9 repelling beads joined by 8 springs into a tree

Classical beads a to i move in three dimensions. Each of the springs ab, bc, cd, ci, de, dg, dh, ef has the energy r²/2, and each of the 36 pairs of beads adds 1/r³, r being their distance. Springs can cross. Enclose the lowest energy E₀.

Bounds are rounded outwards (lower ones down, upper ones up), the best c down, and energies in other dimensions up. Unless stated otherwise, gaps come from the printed bounds.

For any w > 0, 1/r³ ≥ m(w) − wr²/2 with m = (5/2)(w/3)^(3/5), and equality at w = 3/r⁵. Giving each pair a weight w leaves Σ m(w) plus a quadratic form in the positions, with the matrix Ω = L − L(w), where L is the springs' graph Laplacian and L(w) that of the weights. So Ω ⪰ 0 proves E₀ ≥ Σ m(w).

Equal weights. The degrees are 1, 2, 3, 4, 2, 1, 1, 1, 1, and det(λ − L) = λ(λ − 1)(λ⁷ − 15λ⁶ + 86λ⁵ − 240λ⁴ + 343λ³ − 243λ² + 79λ − 9). Its lowest nonzero root, 0.2427, must cover the eigenvalue 9w of L(w), so w = 0.02696 (rounded down) and E₀ ≥ 5.32.

Paths. There are 8, 11, 11, 5, 1 pairs at graph distances D = 1, 2, 3, 4, 5. Try w = c/D⁵. By Cauchy–Schwarz a pair's r² is at most D times the sum of r² along a shortest path, so it loads each spring there by c/D⁴, shared equally among such paths. The loads, divided by c, are
cd: 1 + 5/16 + 8/81 + 5/256 + 1/625 = 1.4324
de: 1 + 4/16 + 5/81 + 3/256 + 1/625 = 1.325
bc: 1 + 3/16 + 5/81 + 4/256 + 1/625 = 1.2665
dg dh: 1 + 3/16 + 3/81 + 1/256 = 1.2284
ci: 1 + 2/16 + 4/81 + 1/256 = 1.1783
ef: 1 + 1/16 + 3/81 + 2/256 + 1/625 = 1.1089
ab: 1 + 1/16 + 2/81 + 3/256 + 1/625 = 1.1005
Loads up to 1 keep Ω ⪰ 0, so c ≈ 0.6981. The unrounded c gives m ≈ 1.0424, 0.1303, 0.0386, 0.0163, 0.0083 and E₀ ≥ 10.28. Testing Ω directly allows c = 0.7955, for 11.12.

Free weights. E is convex in the Gram matrix of the beads, so its minimum in 8 dimensions is easy to find, and its unrounded distances give the best w, here rounded down.
pairs | D | r | w | m | r in 3D
ab | 1 | 1.273 | 0.896 | 1.2107 | 1.27
bc | 1 | 1.335 | 0.707 | 1.0503 | 1.34
cd | 1 | 1.409 | 0.54 | 0.8935 | 1.41
ci | 1 | 1.310 | 0.777 | 1.1115 | 1.31
de | 1 | 1.364 | 0.636 | 0.9857 | 1.36
dg dh | 1 | 1.334 | 0.708 | 1.0512 | 1.33–1.34
ef | 1 | 1.277 | 0.884 | 1.2010 | 1.28
ac | 2 | 2.607 | 0.0249 | 0.1411 | 2.61
bd | 2 | 2.490 | 0.0313 | 0.1618 | 2.51
bi | 2 | 2.144 | 0.0662 | 0.2536 | 2.11
ce | 2 | 2.370 | 0.0401 | 0.1877 | 2.36
cg ch | 2 | 2.264 | 0.0504 | 0.2153 | 2.27–2.30
df | 2 | 2.639 | 0.0234 | 0.1359 | 2.64
di | 2 | 2.372 | 0.0399 | 0.1872 | 2.39
eg eh | 2 | 2.155 | 0.0646 | 0.2499 | 2.14–2.17
gh | 2 | 2.104 | 0.0728 | 0.2685 | 2.07
ad | 3 | 3.699 | 0.00433 | 0.0494 | 3.73
ai | 3 | 3.237 | 0.00843 | 0.0736 | 3.19
be | 3 | 3.327 | 0.00735 | 0.0678 | 3.44
bg bh | 3 | 3.179 | 0.00923 | 0.0778 | 2.86–3.44
cf | 3 | 3.542 | 0.00538 | 0.0563 | 3.53
ei | 3 | 3.165 | 0.00945 | 0.0789 | 3.04
fg fh | 3 | 3.254 | 0.00822 | 0.0725 | 3.23–3.27
gi hi | 3 | 3.076 | 0.0108 | 0.0855 | 2.81–3.52
ae | 4 | 4.451 | 0.00171 | 0.0283 | 4.61
ag ah | 4 | 4.285 | 0.00207 | 0.0317 | 3.83–4.65
bf | 4 | 4.390 | 0.00184 | 0.0296 | 4.54
fi | 4 | 4.209 | 0.00226 | 0.0334 | 4.03
af | 5 | 5.413 | 0.000645 | 0.0158 | 5.65
Ω has the diagonal 0.06, 0.272, 0.805, 1.309, 0.292, 0.066, 0.074, 0.074, 0.075, and exact elimination finds only the positive pivots 0.06, 0.09, 0.110, 0.144, 0.09, 0.0003, 0.0006, 0.0003. So E₀ ≥ 11.789. Weights of 14 digits (<0.01 s) give 11.796, and with the best of 150 descents in 3D,
11.796 ≤ E₀ ≤ 11.811.

Relative to the upper bound, the gap is 55% with equal weights, 13% with paths, 5.9% with the best c and 0.13% with free weights. The relaxed optimum spans 4 dimensions (numerically), with Σx² = 22.9, 5.96, 3.90, 2.21 along its principal axes. The trial has Σx² = 24.3, 5.81, 5.33. Of the gap, from unrounded values, 1.2% is the quadratic form Ω, and the tangents lose 98.8%, led by the rows of gi (45.3%), bg (27.6%) and ag (12.9%). The best energies found in 1D (16.929) and in 2D (11.989) obey the same bound.